Supersymmetric fermions on a graph of seven sites and twelve bonds

Spinless fermions may not occupy both ends of a bond, and the bonds are 1–2, 1–3, 2–3, 2–4, 2–5, 3–4, 3–6, 3–7, 4–5, 5–6, 5–7, 6–7. Pᵢ projects on the states with all neighbours of i empty, and H = Σᵢ λᵢ²Pᵢ + Σ λᵢλⱼ(Pᵢc†ᵢcⱼPⱼ + h.c.), the second sum over bonds. Find the lowest eigenvalue E₀, and the particle numbers N at which it occurs, for
  (a) λ = (1, 1, 1, 1, 3, 1, 1)
  (b) λ = (1, 1, 1, 1, 1, 1, 1)
  (c) λ = (3, 2, 2, 1, 3, 3, 3)
  (d) λ = (1, 1, 1, 3, 1, 1, 1)

(a) Q = Σ λᵢcᵢPᵢ has Q² = 0 and QQ† + Q†Q = H. So H ≥ 0, and Q pairs every state of positive energy with one of the other parity. Counting configurations by N gives Witten's index 1 − 7 + 9 − 2 = 1, so E₀ = 0. With kets listing the occupied sites, created in ascending order, Q|i⟩ = λᵢ|∅⟩ and
  Q|14⟩ = −|1⟩ + |4⟩; Q|15⟩ = −3|1⟩ + |5⟩; Q|16⟩ = −|1⟩ + |6⟩; Q|17⟩ = −|1⟩ + |7⟩; Q|26⟩ = −|2⟩ + |6⟩; Q|27⟩ = −|2⟩ + |7⟩; Q|35⟩ = −3|3⟩ + |5⟩; Q|46⟩ = −|4⟩ + |6⟩; Q|47⟩ = −|4⟩ + |7⟩
  Q|146⟩ = |14⟩ − |16⟩ + |46⟩; Q|147⟩ = |14⟩ − |17⟩ + |47⟩
On N = 1 to 3, Q has the ranks 1, 6, 2, whatever the λ, as rescaling each ket by the product of its λᵢ shows. A sector has as many zero-energy states as configurations, minus the ranks of Q into it and out of it. At N = 2 the number of zero-energy states is 9 − 6 − 2 = 1, namely −|16⟩ + |17⟩ + 2|26⟩ − 2|27⟩ − |46⟩ + |47⟩. On that state Q gives the coefficients 1 − 1 on |1⟩, −2 + 2 on |2⟩, 1 − 1 on |4⟩, −1 + 2 − 1 on |6⟩, 1 − 2 + 1 on |7⟩, and Q† gives 1 − 1 on |146⟩, −1 + 1 on |147⟩. All these sums vanish. So E₀ = 0, and it occurs only at N = 2.

(b) Now
  Q|14⟩ = −|1⟩ + |4⟩; Q|15⟩ = −|1⟩ + |5⟩; Q|16⟩ = −|1⟩ + |6⟩; Q|17⟩ = −|1⟩ + |7⟩; Q|26⟩ = −|2⟩ + |6⟩; Q|27⟩ = −|2⟩ + |7⟩; Q|35⟩ = −|3⟩ + |5⟩; Q|46⟩ = −|4⟩ + |6⟩; Q|47⟩ = −|4⟩ + |7⟩
  Q|146⟩ = |14⟩ − |16⟩ + |46⟩; Q|147⟩ = |14⟩ − |17⟩ + |47⟩
On N = 1 to 3, Q has the ranks 1, 6, 2. At N = 2 the number of zero-energy states is 9 − 6 − 2 = 1, namely −|16⟩ + |17⟩ + 2|26⟩ − 2|27⟩ − |46⟩ + |47⟩. On that state Q gives the coefficients 1 − 1 on |1⟩, −2 + 2 on |2⟩, 1 − 1 on |4⟩, −1 + 2 − 1 on |6⟩, 1 − 2 + 1 on |7⟩, and Q† gives 1 − 1 on |146⟩, −1 + 1 on |147⟩. All these sums vanish. So E₀ = 0, and it occurs only at N = 2.

(c) Now
  Q|14⟩ = −|1⟩ + 3|4⟩; Q|15⟩ = −3|1⟩ + 3|5⟩; Q|16⟩ = −3|1⟩ + 3|6⟩; Q|17⟩ = −3|1⟩ + 3|7⟩; Q|26⟩ = −3|2⟩ + 2|6⟩; Q|27⟩ = −3|2⟩ + 2|7⟩; Q|35⟩ = −3|3⟩ + 2|5⟩; Q|46⟩ = −3|4⟩ + |6⟩; Q|47⟩ = −3|4⟩ + |7⟩
  Q|146⟩ = 3|14⟩ − |16⟩ + 3|46⟩; Q|147⟩ = 3|14⟩ − |17⟩ + 3|47⟩
On N = 1 to 3, Q has the ranks 1, 6, 2. At N = 2 the number of zero-energy states is 9 − 6 − 2 = 1, namely −3|16⟩ + 3|17⟩ + 5|26⟩ − 5|27⟩ − |46⟩ + |47⟩. On that state Q gives the coefficients 9 − 9 on |1⟩, −15 + 15 on |2⟩, 3 − 3 on |4⟩, −9 + 10 − 1 on |6⟩, 9 − 10 + 1 on |7⟩, and Q† gives 3 − 3 on |146⟩, −3 + 3 on |147⟩. All these sums vanish. So E₀ = 0, and it occurs only at N = 2.

(d) Now
  Q|14⟩ = −3|1⟩ + |4⟩; Q|15⟩ = −|1⟩ + |5⟩; Q|16⟩ = −|1⟩ + |6⟩; Q|17⟩ = −|1⟩ + |7⟩; Q|26⟩ = −|2⟩ + |6⟩; Q|27⟩ = −|2⟩ + |7⟩; Q|35⟩ = −|3⟩ + |5⟩; Q|46⟩ = −|4⟩ + 3|6⟩; Q|47⟩ = −|4⟩ + 3|7⟩
  Q|146⟩ = |14⟩ − 3|16⟩ + |46⟩; Q|147⟩ = |14⟩ − 3|17⟩ + |47⟩
On N = 1 to 3, Q has the ranks 1, 6, 2. At N = 2 the number of zero-energy states is 9 − 6 − 2 = 1, namely −|16⟩ + |17⟩ + 10|26⟩ − 10|27⟩ − 3|46⟩ + 3|47⟩. On that state Q gives the coefficients 1 − 1 on |1⟩, −10 + 10 on |2⟩, 3 − 3 on |4⟩, −1 + 10 − 9 on |6⟩, 1 − 10 + 9 on |7⟩, and Q† gives 3 − 3 on |146⟩, −3 + 3 on |147⟩. All these sums vanish. So E₀ = 0, and it occurs only at N = 2.